Is there a gap in a chain of 4 species with biased exchange?

Each site of an infinite chain has the states |0⟩, |1⟩, |2⟩, |3⟩, and H = Σhᵢ, where hᵢ acts on 2 consecutive sites as 2P₁ + 3P₂ + 2P₃ + 2P₄ + P₅ + P₆, with orthogonal projectors on
P₁: |01⟩ − 3|10⟩
P₂: 2|02⟩ − |20⟩
P₃: |03⟩ − 2|30⟩
P₄: |12⟩ − 2|21⟩
P₅: 2|13⟩ − |31⟩
P₆: 2|23⟩ − |32⟩
Bound Δ, the infimum of the positive spectrum over all finite defects and domain walls between zero-energy states.

All bounds are rounded outwards (lower ones down, upper ones up).

The moves conserve the counts N(1), N(2) and N(3). Up to period 3, the repeating patterns on which no term acts are 0, 1, 2 and 3.

Upper bounds. H maps a finite defect in such patterns only to other shapes and positions of it, and any positive level among these is at least Δ (z is the Bloch phase per step, tried at ±1). A search of hundreds of defects for low levels gave these examples:
- …000 2 000… only hops, in steps of 1. On it 5H = 15 − 6z − 6z⁻¹. At z = 1 this is 3/5.
- …000 3 000… only hops, in steps of 1. On it 5H = 10 − 4z − 4z⁻¹. At z = 1 this is 2/5.
- …111 3 111… only hops, in steps of 1. On it 5H = 5 − 2z − 2z⁻¹. At z = 1 this is 1/5.
- …000 11 222… reaches more than 1000 shapes. Keeping 3, 10, 40, 200, 1000 of them, always adding the narrowest neighbour (widths up to 3, 4, 5, 7, 8), and minimizing ⟨H²⟩/⟨H⟩, which ignores zero modes, gives Δ ≤ 1.37, 0.570, 0.179, 0.0785, 0.0700.

On 3 sites, h₁+h₂ splits the strings on which it acts into connected classes. Those with the lowest nonzero levels are:
012 021 102 120 201 210: [[3,−4,−3,0,0,0], [−4,20,0,0,−6,0], [−3,0,21,−6,0,0], [0,0,−6,5,0,−4], [0,−6,0,0,4,−3], [0,0,0,−4,−3,17]]/5, characteristic polynomial x(625x⁵ − 8750x⁴ + 43450x³ − 88575x² + 62936x − 14238), eigenvalues 0, 0.504, 0.579, 3.62, 4.49, …
023 032 203 230 302 320: [[16,−2,−6,0,0,0], [−2,3,0,0,−4,0], [−6,0,5,−4,0,0], [0,0,−4,12,0,−2], [0,−4,0,0,20,−6], [0,0,0,−2,−6,4]]/5, characteristic polynomial x(25x² − 75x + 24)(25x³ − 225x² + 564x − 264), eigenvalues 0, (15 − √129)/10, 0.604, (15 + √129)/10, 3.83, …
113 131 311 (and 3 more with this spectrum): [[4,−2,0], [−2,5,−2], [0,−2,1]]/5, eigenvalues 0, 3/5, 7/5
123 132 213 231 312 321: [[6,−2,−4,0,0,0], [−2,5,0,0,−2,0], [−4,0,12,−2,0,0], [0,0,−2,5,0,−2], [0,−2,0,0,3,−4], [0,0,0,−2,−4,9]]/5, characteristic polynomial x(5x − 3)(5x − 7)(25x³ − 150x² + 271x − 134), eigenvalues 0, 3/5, 0.805, 7/5, 2.30, …

Lower bounds. Let εₘ be the least nonzero level of m consecutive terms with open ends. Terms more than 1 apart commute, so their products are ≥ 0, and ‖h‖ ≤ 3. Squaring the block and adding its translates, as Knabe did, then gives Δ ≥ (mεₘ − 3)/(m − 1), which no length below makes positive. A semidefinite program also looks for a γ for which H² − γH splits into positive m-term pieces and positive distant products, so Δ ≥ γ.
m | largest matrix | εₘ ≥ | in the class of | unknowns in the program | γ | seconds
2 | 6 | 0.3642 | 023 | 6 | fails (≈ −1.2) | 0.03
3 | 24 | 0.1876 | 0023 | 96 | fails (≈ −0.29) | 0.1
4 | 60 | 0.0822 | 00223 | 1230 | fails (≈ −0.15) | 1
5 | 180 | 0.0408 | 001222 | – | not run | 0.4

So Δ ≤ 0.0700, and none of these lower bounds is positive.